Bounds from concavity in the extended Hubbard model on the chain at n = 1/2

Spin-½ electrons move on an infinite one-dimensional lattice. The bonds are j–(j+1). Each site has two bonds.

  H = Σ_bonds [−t T_ij + V n_i n_j] + Σ_sites U d_i,

with T_ij = Σ_σ (c†_iσ c_jσ + h.c.), n_i = n_i↑ + n_i↓ and d_i = n_i↑ n_i↓. Here t = 1, V = 1 and U = 2. There are n = 1/2 electrons per site, and e is the ground-state energy per site. What do energy bounds at other values of V prove about w = ⟨∂H/∂V⟩ per site, in any ground state at V = 1?

Bounds on e and w are rounded outwards (lower ones down, upper ones up). Gaps come from the printed numbers.

Here w = ⟨n_i n_j⟩, averaged over equivalent terms. The ground state at V = 1 is a trial state at any other V, so e(V) ≤ e(1) + (V − 1)w. A lower bound at a larger V therefore limits w from below, and one at a smaller V from above.

Lower bounds come from Anderson's argument. In a symmetry-averaged state equivalent terms have equal means, so one cell of H − μ Σ n_i has the same mean as any cluster operator h with the same total coefficient for each type of term. That mean is at least the lowest level of h over all particle numbers. The coefficients are optimized on the sites 0 1 2 3, and then on 0 1 2 3 4 5 6 7, there with T_ij and S_i·S_j allowed on further pairs (S_i the spin at i), in 9 s a point. Upper bounds are from matrix-product states of bond dimension up to 56. The gap between the two is given relative to the energy that the upper bound gains over uncorrelated sites, filled at random so as to minimize just the on-site terms.

At V = 1, with sites numbered from 1 as listed, the coefficients on four sites, at μ = −0.076, round to
  h = −0.605(T_12 + T_34)/2 − 0.395 T_23 + 2(d_2 + d_3)/2 + 0.395(n_1 n_2 + n_3 n_4)/2 + 0.605 n_2 n_3 + 0.033(n_1 + n_4)/2 + 0.043(n_2 + n_3)/2.
With 0, 1, 2, … electrons the lowest levels are about 0.00, −0.54, −0.743, −0.742, −0.738, −0.18, 0.79, 3.10, 6.15. The proved minimum gives e ≥ −0.7428 − 0.076 × 0.5 = −0.7808.

At V = 2, the coefficients on four sites, at μ = −0.06, round to
  h = −0.36(T_12 + T_34)/2 − 0.64 T_23 − 0.23(d_1 + d_4)/2 + 2.23(d_2 + d_3)/2 + 1.18(n_1 n_2 + n_3 n_4)/2 + 0.82 n_2 n_3 − 0.11(n_1 + n_4)/2 + 0.17(n_2 + n_3)/2.
The levels are about 0.00, −0.613, −0.641, −0.614, −0.645, 0.11, 1.74, 5.45, 10.12. The proved minimum gives e ≥ −0.6446 − 0.06 × 0.5 = −0.6746. A separate certificate, not shown, has less rounded coefficients, and its own minimum over all particle numbers gives −0.6715.

The table's other lower bounds, including all those on 8 sites, come from separate certificates that are not shown. Unless stated otherwise, what follows uses the better lower bound in each row.
V | lower bound, 4 sites | lower bound, 8 sites | upper bound | uncorrelated sites | gap
0 | −0.9069 | −0.8314 | – | – | –
0.25 | −0.8738 | −0.7946 | – | – | –
0.5 | −0.8417 | −0.7595 | −0.7336 | 0.1250 | 3.0%
0.75 | −0.8108 | −0.7259 | – | – | –
1 | −0.7808 | −0.6939 | −0.6664 | 0.2500 | 3.0%
1.5 | −0.7241 | −0.6341 | – | – | –
2 | −0.6715 | −0.5797 | −0.5504 | 0.5000 | 2.8%
3 | −0.5792 | −0.4863 | – | – | –
4 | −0.5083 | −0.4119 | – | – | –

The chords from V = 1 are:
  to 0: w ≤ (−0.6664 + 0.8314) ≤ 0.165
  to 0.25: w ≤ (−0.6664 + 0.7946)/0.75 ≤ 0.171
  to 0.5: w ≤ (−0.6664 + 0.7595)/0.5 ≤ 0.187
  to 0.75: w ≤ (−0.6664 + 0.7259)/0.25 ≤ 0.238
  to 1.5: w ≥ (−0.6341 + 0.6664)/0.5 ≥ 0.064
  to 2: w ≥ (−0.5797 + 0.6664) ≥ 0.086
  to 3: w ≥ (−0.4863 + 0.6664)/2 ≥ 0.090
  to 4: w ≥ (−0.4119 + 0.6664)/3 ≥ 0.084
So 0.090 ≤ w ≤ 0.165, from V = 3 and 0. The trial state has 0.128 (uncertified). With four sites the range is 0.052 to 0.241. The short chord to 1.5 is not the best, and over so small a step the gap 0.0275 amounts to 0.055 in w.

At V = 0.5 the best chords go to 2 and 0: w ≥ (−0.5797 + 0.7336)/1.5 ≥ 0.102 and w ≤ (−0.7336 + 0.8314)/0.5 ≤ 0.196, against 0.141 in the trial state.
At V = 2 the best chords go to 4 and 0.5: w ≥ (−0.4119 + 0.5504)/2 ≥ 0.069 and w ≤ (−0.5504 + 0.7595)/1.5 ≤ 0.140, against 0.105 in the trial state.
These two ranges overlap, so they do not prove that w changes at all. Concavity also fills in the table: e(1.25) is at least the average of −0.6939 and −0.6341, so at least −0.6640, and at most −0.6664 + 0.25 × (0.165) ≤ −0.6251.